A sum of squares for the Hubbard model on the complete bipartite graph of 2 + 4 sites

The operator cᵢσ removes an electron of spin σ, with nᵢσ = c†ᵢσcᵢσ and nᵢ = nᵢ↑ + nᵢ↓. Summing over both spins, over all sites and over the bonds 1–3, 1–4, 1–5, 1–6, 2–3, 2–4, 2–5, 2–6, H = −Σ t(c†ᵢσcⱼσ + h.c.) + Σ U nᵢ↑nᵢ↓. There are N particles. Enclose the lowest eigenvalue E₀ for
  (a) t = 1; U = 1; N = 5
  (b) t = 1; U = −2; N = 2

Bounds are rounded outwards (lower ones down, upper ones up). Unless stated otherwise, percentages come from the rounded numbers as printed.

(a) The aim is to write the energy as a constant plus squares A†A, whose means cannot be negative. H is unchanged by complex conjugation, ↑ ↔ ↓ and the site permutations (3 4 5 6), (1 2) and (3 4). Average the ground state over the group that these generate, and write ≃ between operators that then have equal means. Then H ≃ −32c†₁↑c₃↑ + 2n₁↑n₁↓ + 4n₃↑n₃↓. Take
  A₁ = 3c₁↑ + 3c₂↑ − 2c₃↑ − 2c₄↑ − 2c₅↑ − 2c₆↑
    A₁†A₁ = 9n₁↑ + 9n₂↑ + 4n₃↑ + 4n₄↑ + 4n₅↑ + 4n₆↑ + (9c†₁↑c₂↑ − 6c†₁↑c₃↑ − 6c†₁↑c₄↑ − 6c†₁↑c₅↑ − 6c†₁↑c₆↑ − 6c†₂↑c₃↑ − 6c†₂↑c₄↑ − 6c†₂↑c₅↑ − 6c†₂↑c₆↑ + 4c†₃↑c₄↑ + 4c†₃↑c₅↑ + 4c†₃↑c₆↑ + 4c†₄↑c₅↑ + 4c†₄↑c₆↑ + 4c†₅↑c₆↑ + h.c.) ≃ 18n₁↑ + 16n₃↑ + 18c†₁↑c₂↑ − 96c†₁↑c₃↑ + 48c†₃↑c₄↑
  A₂ = 3c†₁↑ + 3c†₂↑ + 2c†₃↑ + 2c†₄↑ + 2c†₅↑ + 2c†₆↑
    A₂†A₂ = 34 − 9n₁↑ − 9n₂↑ − 4n₃↑ − 4n₄↑ − 4n₅↑ − 4n₆↑ − (9c†₁↑c₂↑ + 6c†₁↑c₃↑ + 6c†₁↑c₄↑ + 6c†₁↑c₅↑ + 6c†₁↑c₆↑ + 6c†₂↑c₃↑ + 6c†₂↑c₄↑ + 6c†₂↑c₅↑ + 6c†₂↑c₆↑ + 4c†₃↑c₄↑ + 4c†₃↑c₅↑ + 4c†₃↑c₆↑ + 4c†₄↑c₅↑ + 4c†₄↑c₆↑ + 4c†₅↑c₆↑ + h.c.) ≃ 34 − 18n₁↑ − 16n₃↑ − 18c†₁↑c₂↑ − 96c†₁↑c₃↑ − 48c†₃↑c₄↑
Let W = A₁†A₁ + A₂†A₂, and compare it with the energy term by term:
operator | coefficient in W | in 6H
c†₁↑c₃↑ | −96 − 96 = −192 | −192
n₁↑n₁↓ | 0 | 12
n₃↑n₃↓ | 0 | 24
n₁↑ | 18 − 18 = 0 | 0
c†₁↑c₂↑ | 18 − 18 = 0 | 0
n₃↑ | 16 − 16 = 0 | 0
c†₃↑c₄↑ | 48 − 48 = 0 | 0
1 | 34 | 0
So 6H ≃ W − 34 + 12n₁↑n₁↓ + 24n₃↑n₃↓. As ⟨W⟩ ≥ 0 and products of n's have means in [0, 1] and the other terms in [−½, ½], E₀ ≥ −17/3 ≥ −5.6667.

For an upper bound, take the product (unnormalized; a ket lists its sites' occupations 0, ↑, ↓ or 2, and its own creation operators stand in the order of those sites, ↑ before ↓):
  6|200⟩ + 5|↑↓0⟩ + 5|↑0↓⟩ − 5|↓↑0⟩ − 5|↓0↑⟩ + 3|020⟩ + 4|0↑↓⟩ − 4|0↓↑⟩ + 3|002⟩ on sites 1, 3 and 6, with ⟨c†₁↑c₃↑⟩ = ⟨c†₁↓c₃↓⟩ = ⟨c†₁↑c₆↑⟩ = ⟨c†₁↓c₆↓⟩ = 65/186, ⟨n₁↑n₁↓⟩ = 6/31, ⟨n₃↑n₃↓⟩ = ⟨n₆↑n₆↓⟩ = 3/62
  3|2↑0⟩ − 3|20↑⟩ − 2|↑20⟩ − 3|↑↑↓⟩ − 3|↑↓↑⟩ + 2|↑02⟩ + 5|↓↑↑⟩ − 3|02↑⟩ + 3|0↑2⟩ on sites 2, 4 and 5, with ⟨c†₂↑c₄↑⟩ = ⟨c†₂↓c₄↓⟩ = ⟨c†₂↑c₅↑⟩ = ⟨c†₂↓c₅↓⟩ = 10/29, ⟨n₂↑n₂↓⟩ = 6/29, ⟨n₄↑n₄↓⟩ = ⟨n₅↑n₅↓⟩ = 13/87
The blocks are created one after another. Between two of them, hopping has mean 0, and densities are independent. This gives −8·(65/186) − 8·(10/29) = −14980/2697 from the hopping and 6/31 + 6/29 + 2·(3/62) + 2·(13/87) = 2147/2697 from the interaction. So ⟨H⟩ ≤ −4.7582.

Hence −5.6667 ≤ E₀ ≤ −4.7582, a gap of 16% of the energy that the trial state gains by hopping (5.554). Numerically (uncertified) E₀ ≈ −5.1353, so the lower bound has 58% of the slack.

(b) Average as before. Then H ≃ −32c†₁↑c₃↑ − 4n₁↑n₁↓ − 8n₃↑n₃↓. Take
  A₁ = 14n₂↑ − n₂↓ + 5n₄↑ + 4n₄↓ − 22c†₂↑c₄↑ − 4c†₂↓c₄↓ − 6n₄↑n₄↓
    A₁†A₁ = 196n₂↑ + n₂↓ + 509n₄↑ + 32n₄↓ − 28n₂↑n₂↓ − 344n₂↑n₄↑ + 112n₂↑n₄↓ − 10n₂↓n₄↑ − 24n₂↓n₄↓ − 32n₄↑n₄↓ − 168n₂↑n₄↑n₄↓ + 12n₂↓n₄↑n₄↓ − (308c†₂↑c₄↑ − 4c†₂↓c₄↓ + 56n₂↑c†₂↓c₄↓ − 22n₂↓c†₂↑c₄↑ + 20n₄↑c†₂↓c₄↓ + 88n₄↓c†₂↑c₄↑ + 88c†₂↑c†₄↓c₄↑c₂↓ + h.c.) ≃ 197n₁↑ + 541n₃↑ − 608c†₁↑c₃↑ − 28n₁↑n₁↓ − 368n₁↑n₃↑ + 102n₁↑n₃↓ − 32n₃↑n₃↓ − 68n₁↑c†₁↓c₃↓ − 216n₃↑c†₁↓c₃↓ − 176c†₁↑c†₃↓c₃↑c₁↓ − 156n₁↑n₃↑n₃↓
  A₂ = 11c†₁↑c₁↓ − 6c†₁↑c₃↓ − 3c†₄↑c₂↓ + 8c†₄↑c₄↓ + 3c†₅↑c₂↓ + 3c†₆↑c₁↓ (a G condition, as squares of one-body operators are called)
    A₂†A₂ = 130n₁↓ + 18n₂↓ + 36n₃↓ + 64n₄↓ − 121n₁↑n₁↓ − 36n₁↑n₃↓ − 9n₁↓n₆↑ − 9n₂↓n₄↑ − 9n₂↓n₅↑ − 64n₄↑n₄↓ − (66c†₁↓c₃↓ + 24c†₂↓c₄↓ − 66n₁↑c†₁↓c₃↓ + 33n₁↓c†₁↑c₆↑ − 9n₂↓c†₄↑c₅↑ − 24n₄↑c†₂↓c₄↓ + 18c†₁↑c†₁↓c₆↑c₃↓ + 33c†₁↑c†₂↓c₄↑c₁↓ − 33c†₁↑c†₂↓c₅↑c₁↓ − 18c†₁↑c†₂↓c₄↑c₃↓ + 18c†₁↑c†₂↓c₅↑c₃↓ − 88c†₁↑c†₄↓c₄↑c₁↓ + 48c†₁↑c†₄↓c₄↑c₃↓ − 9c†₁↓c†₄↑c₆↑c₂↓ + 24c†₁↓c†₄↑c₆↑c₄↓ + 9c†₁↓c†₅↑c₆↑c₂↓ + 24c†₂↓c†₄↑c₅↑c₄↓ + h.c.) ≃ 148n₁↑ + 100n₃↑ − 180c†₁↑c₃↑ − 121n₁↑n₁↓ − 63n₁↑n₃↓ − 64n₃↑n₃↓ + 66n₁↑c†₁↓c₃↓ + 18n₁↑c†₃↓c₄↓ + 48n₃↑c†₁↓c₃↓ + 36c†₁↑c†₁↓c₄↓c₃↑ + 176c†₁↑c†₃↓c₃↑c₁↓
  A₃ = 4c†₅↑c₂↓ − 7c†₅↑c₅↓ (a G condition)
    A₃†A₃ = 16n₂↓ + 49n₅↓ − 16n₂↓n₅↑ − 49n₅↑n₅↓ − (28c†₂↓c₅↓ − 28n₅↑c†₂↓c₅↓ + h.c.) ≃ 16n₁↑ + 49n₃↑ − 56c†₁↑c₃↑ − 16n₁↑n₃↓ − 49n₃↑n₃↓ + 56n₃↑c†₁↓c₃↓
  A₄ = 2c†₂↑c₅↓ + c†₃↑c₂↓ + c†₄↑c₂↓ + c†₆↑c₂↓ (a G condition)
    A₄†A₄ = 3n₂↓ + 4n₅↓ − 4n₂↑n₅↓ − n₂↓n₃↑ − n₂↓n₄↑ − n₂↓n₆↑ − (n₂↓c†₃↑c₄↑ + n₂↓c†₃↑c₆↑ + n₂↓c†₄↑c₆↑ + 2c†₂↑c†₂↓c₅↓c₃↑ + 2c†₂↑c†₂↓c₅↓c₄↑ − 2c†₂↑c†₂↓c₆↑c₅↓ + h.c.) ≃ 3n₁↑ + 4n₃↑ − 7n₁↑n₃↓ − 6n₁↑c†₃↓c₄↓ − 12c†₁↑c†₁↓c₄↓c₃↑
  (Σn − 2) ≃ −2 + 4n₁↑ + 8n₃↑, whose mean is 0
Let W = A₁†A₁ + A₂†A₂ + 3A₃†A₃ + 3A₄†A₄ − 100(Σn − 2):
operator | in W | in 30H
c†₁↑c₃↑ | −608 − 180 + 3·(−56) = −956 | −960
n₁↑n₁↓ | −28 − 121 = −149 | −120
n₃↑n₃↓ | −32 − 64 + 3·(−49) = −243 | −240
n₁↑ | 197 + 148 + 3·16 + 3·3 − 100·4 = 2 | 0
n₁↑n₃↑ | −368 | 0
n₁↑n₃↓ | 102 − 63 + 3·(−16) + 3·(−7) = −30 | 0
n₁↑c†₁↓c₃↓ | −68 + 66 = −2 | 0
n₁↑n₃↑n₃↓ | −156 | 0
n₃↑ | 541 + 100 + 3·49 + 3·4 − 100·8 = 0 | 0
n₃↑c†₁↓c₃↓ | −216 + 48 + 3·56 = 0 | 0
c†₁↑c†₃↓c₃↑c₁↓ | −176 + 176 = 0 | 0
c†₁↑c†₁↓c₄↓c₃↑ | 36 + 3·(−12) = 0 | 0
n₁↑c†₃↓c₄↓ | 18 + 3·(−6) = 0 | 0
1 | −100·(−2) = 200 | 0
So 30H ≃ W − 200 − 2n₁↑ − 4c†₁↑c₃↑ + 29n₁↑n₁↓ + 368n₁↑n₃↑ + 30n₁↑n₃↓ + 3n₃↑n₃↓ + 2n₁↑c†₁↓c₃↓ + 156n₁↑n₃↑n₃↓. Thus E₀ ≥ (−200 − 2 − 2 − 1)/30 = −41/6 ≥ −6.8334.

For an upper bound, fill the orbital (3, 3, 2, 2, 2, 2) with both spins. Then γᵢⱼ = ⟨c†ᵢcⱼ⟩ for one spin is the sum of vᵢvⱼ/|v|² over the orbitals v, so γ₁₁ = γ₂₂ = 9/34, γ₃₃ = γ₄₄ = γ₅₅ = γ₆₆ = 2/17, γ₁₃ = γ₁₄ = γ₁₅ = γ₁₆ = γ₂₃ = γ₂₄ = γ₂₅ = γ₂₆ = 3/17. By Wick's theorem, ⟨nᵢnⱼ⟩ = γᵢᵢγⱼⱼ − γᵢⱼ², without the last term for opposite spins, so ⟨n₁↑n₁↓⟩ = ⟨n₂↑n₂↓⟩ = 81/1156, ⟨n₃↑n₃↓⟩ = ⟨n₄↑n₄↓⟩ = ⟨n₅↑n₅↓⟩ = ⟨n₆↑n₆↓⟩ = 4/289. This gives −32·(3/17) = −96/17 from the hopping and −4·(81/1156) − 8·(4/289) = −113/289 from the interaction. So ⟨H⟩ = −1745/289 ≤ −6.0380.

Hence −6.8334 ≤ E₀ ≤ −6.0380, a gap of 14% of the energy that the trial state gains by hopping (5.647). Numerically E₀ ≈ −6.1471, so the lower bound has 86% of the slack. Of the unrounded lower bound's slack in the ground state, in shares rounded to add up, the squares in turn hold 26%, 27%, 2%, 7%, and the leftover terms 38%.